H₅⁴⁺ as an even chain of five: a lower bound from the local energy of a combination of Slater functions

An electron moves around these fixed nuclei, with positions (x, y, z) in bohr:
  1: charge 1 at (0, 0, −1.6)
  2: charge 1 at (0, 0, −0.8)
  3: charge 1 at (0, 0, 0)
  4: charge 1 at (0, 0, 0.8)
  5: charge 1 at (0, 0, 1.6)
E is the ground-state energy. In atomic units, without the constant repulsion between the nuclei, H = −∇²/2 + V, where V is the sum over the nuclei of −(charge)/(distance from the nucleus). Write Δ for ∇².
A variational calculation with many Gaussians gives E ≈ −3.8525 (computed). The task is to prove a lower bound without a basis set.

Terms that are alike share a coefficient, and are written as sums:
  Σ is over all the nuclei
  Σ_A is over nuclei 1 and 5
  Σ_B is over nuclei 2 and 4
  Σ_C is over nucleus 3
  Σ_K is over the pairs (1, 2) and (5, 4), 0.80 apart
  Σ_L is over the pairs (2, 3) and (4, 3), 0.80 apart
Inside a sum, a is the electron's distance from the first nucleus and b from the second. So |∇a| = 1 and Δa = 2/a, and c = ∇a·∇b is the cosine of the angle between the directions to the two nuclei. Also r² = x² + y² + z².

For a positive function P, which may have cusps but no kink across a surface, the local energy of φ = P is
  W = Hφ/φ = V − ΔP/(2P).
For any state ψ, integration by parts gives ⟨ψ|H − W|ψ⟩ = ∫|∇ψ − ψ∇φ/φ|²/2 ≥ 0, so E ≥ inf W (Barta's inequality). If P is a linear combination of fixed functions, W ≥ a given bound is one linear constraint on the coefficients for each point, so the best bound comes from linear programs, and needs no integrals. Only a few constraints are active. Adding a multiple of f to P changes W at the rate ((V − W)f − Δf/2)/P. The sum of these rates, weighted by the active constraints' Lagrange multipliers, is the rate at which the best bound starts to change, so it gives the coefficient's sign. The exception is an f that outgrows P far away, as a negative coefficient would then make P negative. Limits are for ε → 0⁺. Where W diverges, the constraint is that its leading coefficient is not negative, and the rates are those of that coefficient. The rates use the printed coefficients. Multipliers and optimized values are only computed. The multipliers add up to 1, apart from those where W diverges, and negligible ones are left out. “Proved” means that P > 0 and W ≥ the bound were verified for all configurations by interval arithmetic on boxes, with 1/r as a coordinate far away, and with each pole bounded through its coefficient. Proved bounds are rounded down, and the gaps and their percentages come from the bounds and E as printed.

Far away, W tends to −k²/2 if P falls off as exp(−kr), so the bound can only approach E if k ≤ √(−2E) ≈ 2.78. Start with equal orbitals on all the nuclei, P = Σ(exp(−2.5a)). At a nucleus, W has a pole with coefficient 2.5/P minus the charge. For one nucleus of each kind:
  nucleus 1: P ≈ 1.156, coefficient 1.163
  nucleus 2: P ≈ 1.291, coefficient 0.936
  nucleus 3: P ≈ 1.307, coefficient 0.913
No pole is negative, and E ≥ −4.73 is proved, which leaves a gap of 0.88 to the computed E. W is lowest at (0.5, 0, 0.4), 0.64 from nuclei 3 and 4, which is constraint (1).

Each new term comes from a scan of simple ones, with exponents and constants sized from the variational calculation. Every candidate in turn is added, with all the coefficients roughly optimized, and is set aside if that fails or makes them very large. One of the rest is picked by how close its bound comes to the computed E, with a penalty for a long formula. The other candidates shown are sampled afterwards, favouring those that gain, but leaving out any that beat it or nearly tie. Pairs of the candidates shown are tried too, though some may be skipped. A pair is kept only if it looks clearly better than those tried that include the term picked and have no tiny coefficient. The search also tries dropping a term that it added earlier. These tries are reported only when they are adopted.

Round 1. About 90 candidates are tried for a term βf, including these:
  f = z² exp(−2.5√(0.5 + r²))/(0.5 + r²), Δf = (2/(0.5 + r²) − 17.5z²/((0.5 + r²)√(0.5 + r²)) − 14z²/(0.5 + r²)² + 6.25r²z²/(0.5 + r²)² + 12.5r²z²/((0.5 + r²)²√(0.5 + r²)) + 8r²z²/(0.5 + r²)³) exp(−2.5√(0.5 + r²)).
  f = Σ_K((b − a) exp(−2.5b)), Δf = Σ_K((−2/a + 2/b − 10 + 5a/b − 6.25a + 6.25b + 5c) exp(−2.5b)).
  f = Σ_A(a³ exp(−2.5a)), Δf = Σ_A((12a − 20a² + 6.25a³) exp(−2.5a)). It outgrows P far away, so β ≥ 0.
  f = Σ_C(a exp(−4a)), Δf = Σ_C((2/a − 16 + 16a) exp(−4a)).
  f = exp(−2.5√(0.5 + r²)), Δf = (6.25r²/(0.5 + r²) + 2.5r²/((0.5 + r²)√(0.5 + r²)) − 7.5/√(0.5 + r²)) exp(−2.5√(0.5 + r²)).
With all the coefficients optimized again:
  f | rate at (1) | best β | bound
  z² exp(−2.5√(0.5 + r²))/(0.5 + r²) | 0.13 | no gain (meaning under about 1% of what is left to gain)
  Σ_K((b − a) exp(−2.5b)) | −0.22 | −0.35 | −4.70
  Σ_A(a³ exp(−2.5a)) | 0.090 | no gain
  Σ_C(a exp(−4a)) | 0.16 | 1.2 | −4.63
  exp(−2.5√(0.5 + r²)) | 0.28 | 2.5 | −4.40
Keep exp(−2.5√(0.5 + r²)), so that P = Σ(exp(−2.5a)) + β exp(−2.5√(0.5 + r²)).
With β = 2, E ≥ −4.41 is proved, which leaves a gap of 0.56.
At the optimum, the active constraint is:
  (1) (0.7, 0, 0.9), 0.71 from nucleus 4: multiplier 1

Round 2. About 90 candidates are tried for a term γf, including these:
  f = Σ_A(a² exp(−2.5a)), Δf = Σ_A((6 − 15a + 6.25a²) exp(−2.5a)). It outgrows P far away, so γ ≥ 0.
  f = z² exp(−4√(0.5 + r²)), Δf = (2 + 16r²z²/(0.5 + r²) + 4r²z²/((0.5 + r²)√(0.5 + r²)) − 28z²/√(0.5 + r²)) exp(−4√(0.5 + r²)).
  f = Σ_L((a + b) exp(−1.25a − 1.25b)), Δf = Σ_L((2/a − 2.5(a + b)/a + 2/b − 2.5(a + b)/b − 5(1 + c) + 3.125(1 + c)(a + b)) exp(−1.25a − 1.25b)). It outgrows P far away, so γ ≥ 0.
  f = z² exp(−4√(2 + r²)), Δf = (2 + 16r²z²/(2 + r²) + 4r²z²/((2 + r²)√(2 + r²)) − 28z²/√(2 + r²)) exp(−4√(2 + r²)).
With all the coefficients optimized again:
  f | rate at (1) | best γ | bound
  Σ_A(a² exp(−2.5a)) | 0.31 | 0.13 | −4.38
  z² exp(−4√(0.5 + r²)) | 0.024 | 9.3 | −4.27
  Σ_L((a + b) exp(−1.25a − 1.25b)) | 0.67 | 0.029 | −4.39
  z² exp(−4√(2 + r²)) | 0.0044 | 140 | −4.29
Keep z² exp(−4√(0.5 + r²)), so that P = Σ(exp(−2.5a)) + β exp(−2.5√(0.5 + r²)) + γz² exp(−4√(0.5 + r²)).
With γ = 9 and β = 3, E ≥ −4.28 is proved, which leaves a gap of 0.43.
At the optimum, the active constraints are:
  (1) (0.41, 0, 1.14), 0.53 from nucleus 4: multiplier 0.72
  (2) (1, 0, 0), 1.0 from nucleus 3: multiplier 0.28

Round 3. So far k = 2.5. Try other values in P = Σ(exp(−ka)) + β exp(−k√(0.5 + r²)) + γz² exp(−4√(0.5 + r²)), optimizing the coefficients for each:
  k = 1.9: −4.66
  k = 2.2: −4.24
  k = 2.4: −4.20
  k = 2.5: −4.27
  k = 2.6: −4.36
  k = 2.7: −4.46
Keep k = 2.4, so that P = Σ(exp(−2.4a)) + β exp(−2.4√(0.5 + r²)) + γz² exp(−4√(0.5 + r²)).
With γ = 7 and β = 2.2, E ≥ −4.21 is proved, which leaves a gap of 0.36.
At the optimum, the active constraints are:
  (1) (0.37, 0, 1.13), 0.50 from nucleus 4: multiplier 0.7
  (2) (0.8, 0, 0), 0.80 from nucleus 3: multiplier 0.25
  (3) (0, 0, 0.4), 0.40 from nuclei 3 and 4: multiplier 0.05

Round 4. About 90 candidates are tried for a term δf, including these:
  f = Σ_C(exp(−2.4a)), Δf = Σ_C((5.76 − 4.8/a) exp(−2.4a)).
  f = Σ_K(ab exp(−3a − 3b)), Δf = Σ_K((2a/b + 2b/a − 6a(2 + c) − 6b(2 + c) + 2c + 18ab(1 + c)) exp(−3a − 3b)).
  f = Σ_L(exp(−1.2a − 1.2b)/(a + b)), Δf = Σ_L((−2.4/(a(a + b)) − 2.4/(b(a + b)) + 2.88(1 + c)/(a + b) − 2/(a(a + b)²) − 2/(b(a + b)²) + 4.8(1 + c)/(a + b)² + 4(1 + c)/(a + b)³) exp(−1.2a − 1.2b)).
  f = Σ_L(b exp(−2.4a)), Δf = Σ_L((2/b − 4.8b/a + 5.76b − 4.8c) exp(−2.4a)). It outgrows P far away, so δ ≥ 0.
  f = Σ_K((a² − b²) exp(−4a)), Δf = Σ_K((−24a + 8b²/a + 16a² − 16b² + 16bc) exp(−4a)).
With all the coefficients optimized again:
  f | rates at (1), (2), (3) | weighted sum | best δ | bound
  Σ_C(exp(−2.4a)) | −0.16, 0.058, 0.044 | −0.095 | −0.26 | −4.18
  Σ_K(ab exp(−3a − 3b)) | 0.079, −0.0084, −0.0014 | 0.053 | 5.0 | −4.09
  Σ_L(exp(−1.2a − 1.2b)/(a + b)) | −0.33, −0.38, 3.3 | −0.16 | no gain
  Σ_L(b exp(−2.4a)) | 0.88, −0.030, −1.6 | 0.53 | 0.19 | −4.17
  Σ_K((a² − b²) exp(−4a)) | 0.60, −0.017, −0.027 | 0.41 | 0.45 | −4.07
Keep Σ_K((a² − b²) exp(−4a)), so that P = Σ(exp(−2.4a)) + β exp(−2.4√(0.5 + r²)) + γz² exp(−4√(0.5 + r²)) + δ Σ_K((a² − b²) exp(−4a)).
With δ = 0.45, γ = 15 and β = 4.5, E ≥ −4.08 is proved, which leaves a gap of 0.23.
At the optimum, the active constraints are:
  (1) (0.44, 0, 1.04), 0.50 from nucleus 4: multiplier 0.63
  (2) (0.9, 0, 0), 0.90 from nucleus 3: multiplier 0.35
  (3) (0, 0, 1.8), 0.20 from nucleus 5: multiplier 0.02

Round 5. About 90 candidates are tried for a term ηf, including these:
  f = Σ_L(b² exp(−2.4a)), Δf = Σ_L((6 − 4.8b²/a + 5.76b² − 9.6bc) exp(−2.4a)). It outgrows P far away, so η ≥ 0.
  f = Σ_K(exp(−0.48a − 1.92b)), Δf = Σ_K((−0.96/a − 3.84/b + 0.2304(17 + 8c)) exp(−0.48a − 1.92b)).
  f = Σ_C(a² exp(−2.4a)), Δf = Σ_C((6 − 14.4a + 5.76a²) exp(−2.4a)). It outgrows P far away, so η ≥ 0.
  f = Σ_K(exp(−2.4a)/(1 + b)), Δf = Σ_K((−4.8/(a(1 + b)) + 5.76/(1 + b) − 2/(b(1 + b)²) + 4.8c/(1 + b)² + 2/(1 + b)³) exp(−2.4a)).
  f = Σ_B(a exp(−4a)), Δf = Σ_B((2/a − 16 + 16a) exp(−4a)).
One more from the sample is left out, because its weighted sum of rates is unreliable.
With all the coefficients optimized again:
  f | rates at (1), (2), (3) | weighted sum | best η | bound
  Σ_L(b² exp(−2.4a)) | 0.80, −0.066, −0.97 | 0.46 | 0.029 | −4.063
  Σ_K(exp(−0.48a − 1.92b)) | 0.40, −0.12, −0.40 | 0.20 | 0.18 | −4.043
  Σ_C(a² exp(−2.4a)) | 0.0034, 0.28, −0.21 | 0.096 | 0.28 | −4.058
  Σ_K(exp(−2.4a)/(1 + b)) | −0.0026, −0.046, 2.6 | 0.034 | 0.31 | −4.069
  Σ_B(a exp(−4a)) | 0.23, −0.066, −0.13 | 0.12 | 0.52 | −4.038
Keep Σ_B(a exp(−4a)), so that P = Σ(exp(−2.4a)) + β exp(−2.4√(0.5 + r²)) + γz² exp(−4√(0.5 + r²)) + δ Σ_K((a² − b²) exp(−4a)) + η Σ_B(a exp(−4a)).
With η = 0.5, δ = 0.43, γ = 15 and β = 5.16, E ≥ −4.043 is proved, which leaves a gap of 0.19.

Round 6. About 90 candidates are tried for a term ζf, including these:
  f = Σ_L(a² exp(−2.4b)), Δf = Σ_L((6 − 4.8a²/b + 5.76a² − 9.6ac) exp(−2.4b)). It outgrows P far away, so ζ ≥ 0.
  f = Σ_L(ab exp(−3a − 3b)), Δf = Σ_L((2a/b + 2b/a − 6a(2 + c) − 6b(2 + c) + 2c + 18ab(1 + c)) exp(−3a − 3b)).
  f = Σ_L(exp(−2.4b)/(1 + a)), Δf = Σ_L((−4.8/(b(1 + a)) + 5.76/(1 + a) − 2/(a(1 + a)²) + 4.8c/(1 + a)² + 2/(1 + a)³) exp(−2.4b)).
  f = Σ_L(a exp(−2.4b)), Δf = Σ_L((2/a − 4.8a/b + 5.76a − 4.8c) exp(−2.4b)). It outgrows P far away, so ζ ≥ 0.
  f = Σ_L((b² − a²) exp(−6b)), Δf = Σ_L((12a²/b − 36b − 36a² + 24ac + 36b²) exp(−6b)).
With all the coefficients optimized again:
  f | best ζ | bound
  Σ_L(a² exp(−2.4b)) | 0.089 | −4.022
  Σ_L(ab exp(−3a − 3b)) | −3.6 | −3.991
  Σ_L(exp(−2.4b)/(1 + a)) | no gain
  Σ_L(a exp(−2.4b)) | 0.028 | −4.034
  Σ_L((b² − a²) exp(−6b)) | −0.018 | −4.036
Keep Σ_L(ab exp(−3a − 3b)), so that P = Σ(exp(−2.4a)) + β exp(−2.4√(0.5 + r²)) + γz² exp(−4√(0.5 + r²)) + δ Σ_K((a² − b²) exp(−4a)) + η Σ_B(a exp(−4a)) + ζ Σ_L(ab exp(−3a − 3b)).
With ζ = −3.6, η = 0.7, δ = 0.42, γ = 18 and β = 5.7, E ≥ −3.996 is proved, which leaves a gap of 0.14.

In all, P = Σ(exp(−2.4a)) + 5.7 exp(−2.4√(0.5 + r²)) + 18z² exp(−4√(0.5 + r²)) + 0.42 Σ_K((a² − b²) exp(−4a)) + 0.7 Σ_B(a exp(−4a)) − 3.6 Σ_L(ab exp(−3a − 3b))
gives E ≥ −3.996. The gap is 3.7% of the binding energy, −E.